Zero-point isotope shift between ¹¹⁸Sn³¹P and ¹²⁰Sn³¹P

The ²Π state of ¹¹⁸Sn³¹P, not rotating and with electron spin ignored, is modelled in cm⁻¹ on the whole line by

H = −1.54628 d²/dx² + V, V = 26210y² + 1900y³ − 400y⁴ − 1800y⁵, y = 1 − e⁻ˣ < 1.

Here x = 1.5(r − 2.356) for a bond length r in Å, and the reduced mass 24.52962 u gives the kinetic coefficient K = 1.54628. V was fitted to CCSD(T)/def2-TZVPP energies from 2.14 to 2.67 Å (rms error 0.4 cm⁻¹ about its unrounded minimum) and made to keep a single well outside that range; the rounded numbers define H.

For ¹²⁰Sn³¹P (reduced mass 24.61507 u) V is the same and K = 1.540912. With E(K) the lowest eigenvalue, bound Δ = E(1.54628) − E(1.540912), and the rms spread of r in ¹¹⁸Sn³¹P. All claims are about this model, not about experiment.

Bounds, including derived ones and any figure marked "at least", are rounded outwards (lower ones down, upper ones up). Percentages of Δ come from the printed bounds, and ⟨V⟩ is the printed upper bound less the kinetic energy.

Sturm's theorem gives V ≥ 25324(y + 0.00034)² − 0.09, a Morse curve, so at each K used below

E(K) ≥ 1.00034√(25324K) − K/4 − 0.09.

This is 197.47 for ¹¹⁸Sn³¹P and 197.13 for ¹²⁰Sn³¹P. The state exp(−px − be⁻ˣ) has kinetic energy Kp/2. For ¹¹⁸Sn³¹P, p = 129.65 and b = 130.1 give 100.23760 and ⟨V⟩ ≈ 100.69800, so E ≤ 200.93560, with energy variance 1.166. For ¹²⁰Sn³¹P, p = 129.95 and b = 130.4 give 100.12076 and ⟨V⟩ ≈ 100.46641, so E ≤ 200.58717, with energy variance 1.174. From V ≥ 25300y² − 1, the next levels are at least 588.8 and 587.8. Temple's inequality subtracts 1.166/387.86 and 1.174/387.21, leaving the lower bounds 200.93259 and 200.58412.

Subtracting gives −3.2 ≤ Δ ≤ 3.9 with the Morse bound, which does not even fix the sign. But H is linear in K, so E(K) is concave, and the slope Δ/0.005368 lies between those of chords reaching a distance h further out on either side, to fictitious masses. Errors in E are then multiplied by 0.005368/h, while curvature costs more as h grows. With h = 0.8, the Morse formula gives E(2.34628) ≥ 243.16 and E(0.740912) ≥ 136.74, so

(243.16 − 200.9356)/0.8 ≤ Δ/0.005368 ≤ (200.58717 − 136.74)/0.8, or 0.28 ≤ Δ ≤ 0.43.

The table repeats this with three grades of bound on E, each also calculated at the fictitious masses. The last multiplies the trial state by a sextic in y (6 ms per mass), which gives [200.9346130, 200.9346131] and [200.5861913, 200.5861914] for the two real ones.

Δ from | Morse | Temple | Temple, 7 functions
subtraction | [−3.2, 3.9] | [0.3454, 0.3515] | [0.3484216, 0.3484218]
h = 0.8 | [0.28, 0.43] | [0.31, 0.42] | [0.31, 0.42]
h = 0.2 | [0.23, 0.45] | [0.337, 0.361] | [0.337, 0.361]
h = 0.06 | [0.02, 0.66] | [0.3445, 0.3525] | [0.3447, 0.3523]
h = 0.02 | [−0.6, 1.3] | [0.3461, 0.3507] | [0.3469, 0.3499]
h = 0.003 | [−6, 7] | [0.342, 0.355] | [0.34794, 0.34890]

With the Morse bound, chords at h = 0.8 narrow the width from 2040% of Δ to 43%. With Temple's, chords at h = 0.02 narrow the width from 1.8% of Δ to 1.3%. With 7 functions, subtraction (5.7×10⁻⁵% of Δ) beats the best chords (0.28%, at h = 0.003). The table's best ends give 0.3484216 ≤ Δ ≤ 0.3484218 cm⁻¹. The harmonic rule √26210·(√1.54628 − √1.540912) = 0.3497433 is too high by at least 0.0013; less the Morse term 0.005368/4 it is 0.3484013, too low by at least 2.0×10⁻⁵.

The slope dE/dK is ⟨−d²/dx²⟩. Chords to K = 1.54628 ± 0.002, with 11 functions, put it between 64.829 and 64.872, so Heisenberg's inequality gives Var x ≥ 1/(4·64.872). In the other direction, the sum rule Σₙ(Eₙ − E₀)|x₀ₙ|² = 1.54628 gives Var x ≤ 1.54628/(E₁ − E₀). From V ≥ 25400(y + 0.002)² − 3, E₂ ≥ 980, and Lehmann's method with 10 functions proves E₁ − E₀ ≥ 399.77. Dividing by the scale 1.5 Å⁻¹, the rms spread of r in ¹¹⁸Sn³¹P lies in [4.1385, 4.1462] pm. A grid solution has 4.1427 pm, with 0.34% of the sum rule beyond n = 1 (both uncertified). The harmonic value 4.13142 pm is too low by at least 0.0070 pm.

Gaps and ratios use the printed bounds unless stated. Intermediate decimals and uncertified values are each rounded from full precision.